An electron and a repulsive charge in a hard sphere with a rhombic field

In atomic units and without spin, H = ½p² + 1/r + 0.4(x² − y²) in the continuum ball r < 3, with ψ = 0 at its wall. Enclose E, the lowest level with L_z ≡ 0 mod 2, odd parity in y and odd parity in z. Levels are counted within that sector.

Bounds are rounded outwards (lower ones and floors down, upper ones up). Gaps come from the printed numbers.

Split off U = 0.4(x² − y²), which is at least −3.6 in the ball. The rest separates, and local energies bound its first levels:
level | orbital (m) | at least | with U = −3.6
1 | 4f (2) | 3.214 | −0.386
2 | 6h (2) | 5.324 | 1.724
3 | 6h (4) | 5.324 | 1.724
4 | 5f (2) | 6.644 | 3.044
5 | 8k (2) | 7.987 | 4.387
6 | 8k (4) | 7.987 | 4.387
7 | 8k (6) | 7.987 | 4.387
8 | 7h (2) | 9.891 | 6.291

Try f = r³(3 − r)Y(3, 2), where Y(ℓ, m) are normalized spherical harmonics with Condon–Shortley signs, taken real and going as sin mφ.
  (x² − y²)Y(3, 2) = r²[(2√33/33)Y(5, 4)], and ⟨r²⟩ = 135/26.
With ⟨½p²⟩ = 55/18 and ⟨1/r⟩ = 11/24, E ≤ 55/18 + 11/24 ≤ 3.514, and the variance is 5.028. Temple's bound E ≥ ⟨H⟩ − variance/(ρ − ⟨H⟩) needs a floor ρ under level 2 but above ⟨H⟩, and 1.724 is too low.

To raise it, replace U by sU − 3.6(1 − s), so that every level rises with s. A floor ρ for one level then stays valid at larger s. There, each negative root of (H − ρ)v = μ(H − ρ)²v in a basis gives a floor ρ + 1/μ for one of the levels below (Lehmann). With 168 polynomials, and each s chosen beforehand from their Ritz values:
s | floor used | new floors, from level 1 | seconds, given the matrices
0.45 | 6.291 for level 8 | 1.193, 3.160, 3.478, 4.662, 5.745, 5.990, 6.241 | 0.009
0.5 | 6.241 for level 7 | 1.363, 3.317, 3.670, 4.842, 5.894, 6.166 | 0.007
0.55 | 6.166 for level 6 | 1.533, 3.474, 3.860, 5.021, 6.043 | 0.007
0.8 | 6.043 for level 5 | 2.363, 4.251, 4.802, 5.917 | 0.007
1 | 5.917 for level 4 | 3.008, 4.868, 5.540 | 0.007
With ρ = 4.868 as the floor for level 2, the single function f gives E ≥ 3.5139 − 5.028/1.354 ≥ −0.2. Four orthogonal functions, each normalized, do better:
function | row of H | row of H² | coefficient
r³(3 − r)Y(3, 2) | 3.51389, 1.18539, 0.75477, 0 | 17.3752, 25.9511, 7.9670, 3.3775 | 100
r³(3 − r)(r − 9/4)Y(3, 2) | 1.18539, 8.00463, 0.39279, 0.59494 | 25.9511, 113.8226, 8.5541, 16.0209 | −25
r⁵(3 − r)Y(5, 4) | 0.75477, 0.39279, 6.25000, 2.69592 | 7.9670, 8.5541, 61.7967, 103.1600 | −17
r⁵(3 − r)(r − 39/16)Y(5, 4) | 0, 0.59494, 2.69592, 13.28276 | 3.3775, 16.0209, 103.1600, 367.7537 | 5
That mixture has ⟨H⟩ ≈ 33513.77485/10939 ≈ 3.06370, ⟨H²⟩ ≈ 104206.9738/10939 ≈ 9.5262 and variance 0.140, so 2.986 ≤ E ≤ 3.064.

Lehmann's lower bound is Temple's for the best mixture. Here it and Ritz's upper bound use polynomials in r, x, y and z that vanish at the wall, and Δ ≈ 1.86 is the distance to level 2.
degree | functions | Lehmann from 4.868 | Ritz | gap/Δ | seconds, given the matrices
4 | 1 | −0.2 | 3.6 | 2.0 | 0.003
5 | 2 | 2.93 | 3.23 | 0.16 | 0.002
6 | 5 | 2.94 | 3.09 | 0.081 | 0.003
7 | 8 | 3.002 | 3.022 | 0.011 | 0.002
8 | 14 | 3.0045 | 3.0135 | 0.0048 | 0.003
10 | 30 | 3.00854 | 3.00883 | 1.6e-4 | 0.003
12 | 55 | 3.0086942 | 3.0087036 | 5.1e-6 | 0.004
14 | 91 | 3.00870193 | 3.00870209 | 8.6e-8 | 0.006
The first floor, 1.724, is below E itself.

The best function has ⟨x² − y²⟩ ≈ −1.04 (f has 0), and its largest weights are 0.9055 on Y(3, 2), 0.0892 on Y(5, 4), 0.0027 on Y(7, 6), 0.0025 on Y(5, 2) and 9.3e-5 on Y(7, 4) (uncertified).

Scaling the applied field:
factor | steps in s | level 2's floor before | after | lower | upper
0.1 | 1 | 4.964 | 5.287 | 3.21264 | 3.21265
0.3 | 1 | 4.244 | 5.206 | 3.19640 | 3.19641
0.7 | 3 | 2.804 | 5.021 | 3.11451 | 3.11452
1 | 5 | 1.724 | 4.868 | 3.00870 | 3.00871
1.3 | 7 | 0.644 | 4.706 | 2.86368 | 2.86369